Delsarte–Yudin bounds for 93 particles on the sphere S³ with the softened repulsion 1/(r² + 0.15)³

N = 93 classical particles lie on the unit sphere in ℝ⁴, and r is the chord between two. The energy E sums 1/(r² + 0.15)³ over all 4278 pairs, and E₀ is its minimum.

Bounds are rounded outwards (lower ones down, upper ones up). Gaps come from the printed bounds.

With t = x·y = 1 − r²/2, a pair has f(t) = 1/(2.15 − 2t)³. The zonal polynomials of S³ are P₁ = t, P₂ = (4t² − 1)/3, P₃ = 2t³ − t, P₄ = (16t⁴ − 12t² + 1)/5, P₅ = (16t⁵ − 16t³ + 3t)/3, P₆ = (64t⁶ − 80t⁴ + 24t² − 1)/7, P₇ = 16t⁷ − 24t⁵ + 10t³ − t, … By the addition theorem, each structure factor S_k = 1 + (2/93) Σ_pairs P_k(t) is a sum of squares. For h = Σ c_k P_k,
E = 4324.5 c₀ − 46.5 h(1) + Σ_pairs (f − h) + 46.5 Σ_(k≥1) c_k S_k,
so E₀ ≥ 4324.5 c₀ − 46.5 h(1) if h ≤ f and c₁, c₂, … ≥ 0.

Where should h touch f? The uniform moments are ⟨t^j⟩ = 0, 1/4, 0, 1/8, 0, 5/64, 0, 7/128, 0, … If S₁ to S_m vanished, a particle's 92 partners would have Σ t^j = 93⟨t^j⟩ − 1 = −1, 89/4, −1, 85/8, −1, 401/64, −1, 523/128, −1, … up to j = m. Rule m, the Gauss or Radau quadrature for these sums, puts w partners at each root t of a polynomial. As f's derivatives are nonnegative, its Hermite interpolant there is an h ≤ f. Each has c_k ≥ 0, and proves E₀ ≥ 46.5 Σ w f. The last column is the rule's own 1 + Σ w P_(m+1)(t), which no real configuration can make negative. The table skips some m, and its entries are calculated from the unrounded t and w.
m | polynomial | t (w) | f(t) | lower bound | S_(m+1)
1 | 92t + 1 | −0.011 (92) | 0.09763 | 417 | −30
2 | (t + 1)(364t − 85) | −1 (18.23), 0.234 (73.77) | 0.01399, 0.2098 | 731 | −33
3 | 352t² + 12t − 85 | −0.509 (45.42), 0.475 (46.58) | 0.03147, 0.5777 | 1317 | −17
4 | (t + 1)(510t² − 146t − 85) | −1 (6.43), −0.289 (50.66), 0.576 (34.91) | 0.01399, 0.04921, 1.005 | 1750 | −18
7 | 1008t⁴ + 160t³ − 696t² − 60t + 53 | −0.818 (12), −0.340 (31.81), 0.253 (33.08), 0.747 (15.1) | 0.01843, 0.04408, 0.2250, 3.528 | 2899 | −6.2
8 | (t + 1)(4240t⁴ − 736t³ − 2544t² + 276t + 159) | −1 (1.53), −0.703 (17.31), −0.214 (31.38), 0.327 (28.63), 0.764 (13.15) | 0.01399, 0.02223, 0.05842, 0.2986, 4.136 | 3031 | −4.8
9 | 608t⁵ + 240t⁴ − 512t³ − 144t² + 78t + 9 | −0.883 (6.4), −0.558 (19.93), −0.103 (28.64), 0.377 (24.96), 0.772 (12.07) | 0.01666, 0.02869, 0.07643, 0.3674, 4.514 | 3093.3 | −0.44
10 | (t + 1)(4416t⁵ + 1520t⁴ − 3680t³ − 912t² + 552t + 57) | −1 (0.3), −0.861 (6.95), −0.541 (19.81), −0.094 (28.23), 0.380 (24.69), 0.773 (12.02) | 0.01399, 0.01722, 0.02960, 0.07818, 0.3721, 4.532 | 3095.7 | 7.5
At m = 11, the rule has a root outside (−1, 1). Rule 10 has S₁₂ = 4.8, S₁₃ = −5.5, S₁₄ = 0.37, S₁₅ = 1.1, S₁₆ = 0.82.

For an explicit h of degree 7, round the nodes to −0.8, −0.8, −0.35, −0.35, 0.25, 0.25, 0.75, 0.75 (doubled where h is tangent). Calculated unrounded and shown to 4 decimals, f's divided differences are
order 0: 0.019, 0.019, 0.0432, 0.0432, 0.2226, 0.2226, 3.6413, 3.6413
order 1: 0.0303, 0.0539, 0.0909, 0.299, 0.8095, 6.8374, 33.6123
order 2: 0.0523, 0.0824, 0.3468, 0.8508, 12.0559, 53.5497
order 3: 0.067, 0.2518, 0.84, 10.1864, 82.9876
order 4: 0.176, 0.5602, 8.4968, 66.1829
order 5: 0.3659, 5.1204, 52.4419
order 6: 3.0674, 30.53
order 7: 17.7178
h = 0.019 + 0.0303(t + 0.8) + 0.0523(t + 0.8)² + 0.067(t + 0.8)²(t + 0.35) + 0.176(t + 0.8)²(t + 0.35)² + 0.3659(t + 0.8)²(t + 0.35)²(t − 0.25) + 3.0674(t + 0.8)²(t + 0.35)²(t − 0.25)² + 17.7178(t + 0.8)²(t + 0.35)²(t − 0.25)²(t − 0.75)
= 0.0482 + 0.3536t + 1.8835t² + 0.2877t³ − 9.9193t⁴ − 3.9462t⁵ + 21.6711t⁶ + 17.7178t⁷
= 0.9723 + 3.14 P₁ + 4.9756 P₂ + 5.9223 P₃ + 5.3655 P₄ + 4.2432 P₅ + 2.3703 P₆ + 1.1074 P₇.
Here f − h = (t + 0.8)²(t + 0.35)²(t − 0.25)²(t − 0.75)² f⁽⁸⁾(ξ)/40320 ≥ 0, h(1) = 28.097 and E₀ ≥ 2898.

Rule 10 violates S₁₃ ≥ 0. Linear programs go further, with h ≤ f proved in interval arithmetic.
degree | k > 10 held at S_k ≈ 0 | nearest shells t (w) with w ≥ 0.01, uncertified | lower bound | next S_k ≤ −0.002 (k ≤ 30) | seconds
13 | 13 | −0.043 (24.14), 0.391 (23.52), 0.774 (11.85) | 3102.9 | S₁₄ = −2.9 | 0.07
14 | 13, 14 | 0.013 (18.09), 0.397 (22.64), 0.775 (11.79) | 3105.1 | S₁₅ = −3.5 | 0.09
15 | 13, 14, 15 | 0.159 (12.61), 0.423 (18.99), 0.776 (11.53) | 3113.9 | S₁₆ = −1.1 | 0.1
16 | 13, 14, 15, 16 | 0.198 (12.38), 0.431 (17.64), 0.777 (11.5) | 3114.5 | S₁₇ = −1.0 | 0.1
30 | 13, 14, 15, 16, 17, 22, 25, 26 | 0.251 (12.33), 0.443 (15.32), 0.777 (11.43) | 3116.4 | – | 0.1

The best of 1000 numerical descents has, numerically, 31 kinds of site, with t from −0.972 to 0.815. Its verified energy gives 3116.4 ≤ E₀ ≤ 3155.6. Relative to the upper bound, the gap is 87% at degree 1, 77% at 2, 58% at 3, 45% at 4, 8.1% at 7, 3.9% at 8, 2.0% at 9, 1.9% at 10, 1.7% at 13, 1.6% at 14, 1.3% at 15, 1.3% at 16 and 1.2% at 30.

Of the remaining gap of 39.2, Σ (f − h) supplies 46.4% (all shares are uncertified, and from unrounded values). Here the trial's pairs are assigned to the relaxed optimum's nearest shell in t, for the first 7 of 9:
r | partners, relaxed | partners, trial | share of gap
0.668 | 11.4 | 11.51 | 36.0%
1.055 | 15.3 | 16.26 | 4.1%
1.224 | 12.3 | 12.37 | 0.2%
1.445 | 12.6 | 11.42 | under 0.1%
1.541 | 12.9 | 12.32 | under 0.1%
1.652 | 4.96 | 6.92 | under 0.1%
1.761 | 11.5 | 9.31 | 0.1%
The S_k supply 53.6%, with 19.5% from those that the next table leaves out. Forbidding P_k at degree 30 adds the last column to the relative gap. A 0 means zero within the solvers' tolerance.
k | c_k | relaxed S_k | trial S_k | share of gap | loss
1 | 3.77 | 0 | 1.2×10⁻⁵ | under 0.1% | 95%
2 | 6.20 | 0 | 0.0013 | 0.9% | 81%
6 | 4.67 | 0 | 0.013 | 7.2% | 24%
8 | 1.41 | 0 | 0.099 | 16.6% | 5.8%
9 | 0.539 | 0 | 0.062 | 4.0% | 1.8%
10 | 0 | 1.5 | 1.9 | 0% | 0
11 | 0 | 5.7 | 4.6 | 0% | 0
12 | 0 | 1.5 | 1.4 | 0% | 0
13 | 0.181 | 0 | 0.25 | 5.4% | 0.50%

No slack term can exceed the gap, so a ground state has every r ≥ 0.31 (by interval bounds on the last f − h; the trial's least is 0.608) and S₁ ≤ 39.2/(46.5c₁) ≤ 0.23, or |Σx| ≤ 4.7.